Sums of squares for the gap of a 5-state chain with a matrix-product ground state

On an infinite chain with the states |0⟩, |1⟩, |2⟩, |3⟩, |4⟩, Ω has amplitudes ⋯A(s₁)A(s₂)⋯, where
A(0) = [[1,0,0], [0,1,0], [0,0,1]]
A(1) = [[0,0,0], [0,0,3], [1,0,0]]
A(2) = [[0,1,0], [0,0,1], [3,0,0]]
A(3) = [[2,0,0], [0,0,0], [0,0,0]]
A(4) = [[0,0,1], [−2,0,0], [0,−1,0]]
In H = Σhᵢ, each h projects 2 adjacent sites on the kernel of their density matrix in Ω. Bound the bulk gap Δ.

All bounds are rounded outwards (lower ones down, upper ones up). The percentage width comes from the printed bounds.

The entries of A(s₁)A(s₂) give the 2-site states that occur in Ω:
(1,1): |00⟩ + 2|03⟩ − 2|24⟩ + 2|30⟩ + 4|33⟩ + |41⟩ + 3|42⟩
(1,2): |02⟩ + |20⟩ + 2|32⟩ − |44⟩
(1,3): |04⟩ + 3|21⟩ + |22⟩ + 2|34⟩ + |40⟩
(2,1): −2|04⟩ + 3|11⟩ + 9|12⟩ + |21⟩ + 3|22⟩ − 2|40⟩ − 4|43⟩
(2,2): |00⟩ − 3|14⟩ − |24⟩ − 2|42⟩
(2,3): 3|01⟩ + |02⟩ + 3|10⟩ + |20⟩ − 2|44⟩
(3,1): |01⟩ + 3|02⟩ + |10⟩ + 2|13⟩ + 3|20⟩ + 6|23⟩ + 2|44⟩
(3,2): −|04⟩ + |12⟩ + 3|22⟩ − |40⟩
(3,3): |00⟩ + |14⟩ + 3|24⟩ − 3|41⟩ − |42⟩
They span 9 of 25 dimensions. Products of length 2 span all 3×3 matrices and 3 sites have exactly 9 zero-energy states. So on any longer stretch those differ only by their end indices, and Ω is the infinite chain's only one. The range of h, split into the parts P that it does not mix, is the orthogonal complement, spanned by these vectors:
P₁: |31⟩
P₂: |03⟩ − |30⟩; |03⟩ + |30⟩ − |33⟩; 2|00⟩ + |14⟩ − |24⟩ − |33⟩; |14⟩ + |24⟩ + |30⟩ + |33⟩ + 2|41⟩ − 2|42⟩; 2|00⟩ − |14⟩ + 3|24⟩ − |30⟩ + 3|41⟩ + |42⟩
P₃: |01⟩ − |10⟩; |02⟩ − |20⟩; |01⟩ − |20⟩ + |32⟩ + |44⟩; 3|13⟩ − |23⟩; 2|02⟩ − 2|13⟩ + 2|20⟩ − 2|23⟩ − |32⟩ + 2|44⟩
P₄: |04⟩ − |40⟩; |04⟩ − 2|11⟩ + |12⟩ − |21⟩ + |34⟩; |04⟩ + |11⟩ − |12⟩ − |21⟩ + |22⟩ + |40⟩ − 2|43⟩; 2|04⟩ + |11⟩ + |22⟩ − 2|34⟩ + |40⟩; |04⟩ + 2|11⟩ + |12⟩ − |21⟩ + |34⟩ + 3|43⟩

The transfer map E(X) = ΣA(s)XA(s)ᵀ is [[5,1,1], [4,1,10], [10,1,1]] on X₁₁,X₂₂,X₃₃ and [[1,1,−2], [2,1,6], [3,−1,1]] on X₁₂,X₂₃,X₃₁ (likewise transposed). From (x − 9)(x² + 2x + 5)(x³ − 3x² + 13x − 33)² = 0 its top eigenvalue is λ = 9, with left eigenvector L = diag(6, 1, 2) and right R = diag(9, 22, 14). The next in modulus is 3.49e^(±0.49πi), so the correlation length is 1.06.

One site has density matrix [[26,0,0,27,0], [0,36,24,0,0], [0,24,77,0,0], [27,0,0,54,0], [0,0,0,0,41]]/234. A single mode Σₓe^(ikx)(Oₓ − ⟨O⟩)Ω is orthogonal to Ω, so Δ is at most its energy f/S, where f and S are the Fourier sums over all x of ⟨O₀†HOₓ⟩ and of the connected Cₓ = ⟨O₀†Oₓ⟩. Cₓ and S come from unrounded values. The 9 best distinct bounds from the |s⟩⟨t|, with k the best multiple of π/2 or π/3 for each O:
O | ⟨O⟩ | C₀, C₁, C₂ | f | k | S | Δ ≤
|1⟩⟨1| | 2/13 | 22/169, −19/1352, −0.00408 | 0.1263 − 0.01444 cos k | 2π/3 | 0.1521 | 0.878
|2⟩⟨0| | 0 | 1/9, 77/2106, 0.00773 | 0.0666 − 0.00521 cos k | 0 | 0.201 | 0.306
|2⟩⟨1| | 4/39 | 218/1521, −11/12168, −85/36504 | 0.08705 − 0.01318 cos k | 0 | 0.1380 | 0.536
|2⟩⟨2| | 77/234 | 0.221, −0.0417, 0.0167 | 0.2206 − 0.05079 cos k | π | 0.3379 | 0.804
|2⟩⟨3| | 0 | 3/13, 0, −2/117 | 0.12047 − 0.042451 cos k | 0 | 51/247 | 0.378
|2⟩⟨4| | 0 | 41/234, −7/162, −140/9477 | 0.1045 − 0.01863 cos k | 2π/3 | 0.2402 | 0.474
|3⟩⟨3| | 3/13 | 30/169, 25/507, 17/4563 | 0.190 + 0.0439 cos k | 0 | 609/2197 | 0.844
|3⟩⟨4| | 0 | 41/234, 0, −2/117 | 0.19924 − 0.025853 cos k | π/2 | 0.21396 | 0.932
|4⟩⟨1| | 0 | 2/13, −7/702, −38/3159 | 0.1703 − 0.03275 cos k | π/2 | 0.1809 | 0.942
Optimizing a plane wave of one tensor B that replaces the A's on 1, 2, 3 sites (36, 180, 900 parameters, 7 s) gives Δ ≤ 0.137, 0.108, 0.105 at k = 11π/24, 0, 0.

Lower bounds. Let εₘ be the least nonzero level of m consecutive terms with open ends. Terms more than 1 apart commute, so their products are ≥ 0, and ‖h‖ ≤ 1. Squaring the block and adding its translates, as Knabe did, then gives Δ ≥ (mεₘ − 1)/(m − 1), which no length below makes positive. More flexibly, a semidefinite program makes Σᵢⱼhᵢhⱼ/(m − |i − j|) − γΣhᵢ/m + Y⊗1 − 1⊗Y ≥ 0 on the block, where Y acts on the excited states of m − 1 terms, within each class of strings that they connect. Over all translates Y cancels and only distant products are missing, so H² ≥ γH and Δ ≥ γ.
m | largest matrix | εₘ ≥ | unknowns in Y | γ | seconds
2 | 42 | 0.0530 | 46 | fails (≈ −0.55) | 0.06
3 | 209 | 0.0693 | 2301 | 0.0341 | 6

What mattered at m = 3. Each version of that inequality is limited by a worst block state (uncertified), whose products at distance 0, 1, … add up to about the best γ, in units of its energy. With Y = 0 it has 17, 53, 30% of its energy on successive terms, whereas Y forces equal shares.
version | % of its energy in the leading parts of h | products by distance | γ
Y = 0 | P₄: 46, P₂: 30, P₃: 22, P₁: 2 | 1.000, −1.416, 0.080 | none
no products beyond distance 1 | P₄: 39, P₂: 33, P₃: 25, P₁: 3 | 1.000, −1.259 | none
full | P₄: 36, P₂: 32, P₃: 29, P₁: 3 | 1.0000, −1.0711, 0.1053 | 0.0341
The best trial state puts 2, 37, 21, 40% of its energy in P₁, P₂, P₃, P₄.

So 0.0341 ≤ Δ ≤ 0.105, a width of 68% of the upper bound. A ring of 6 sites has gap 0.100 (uncertified).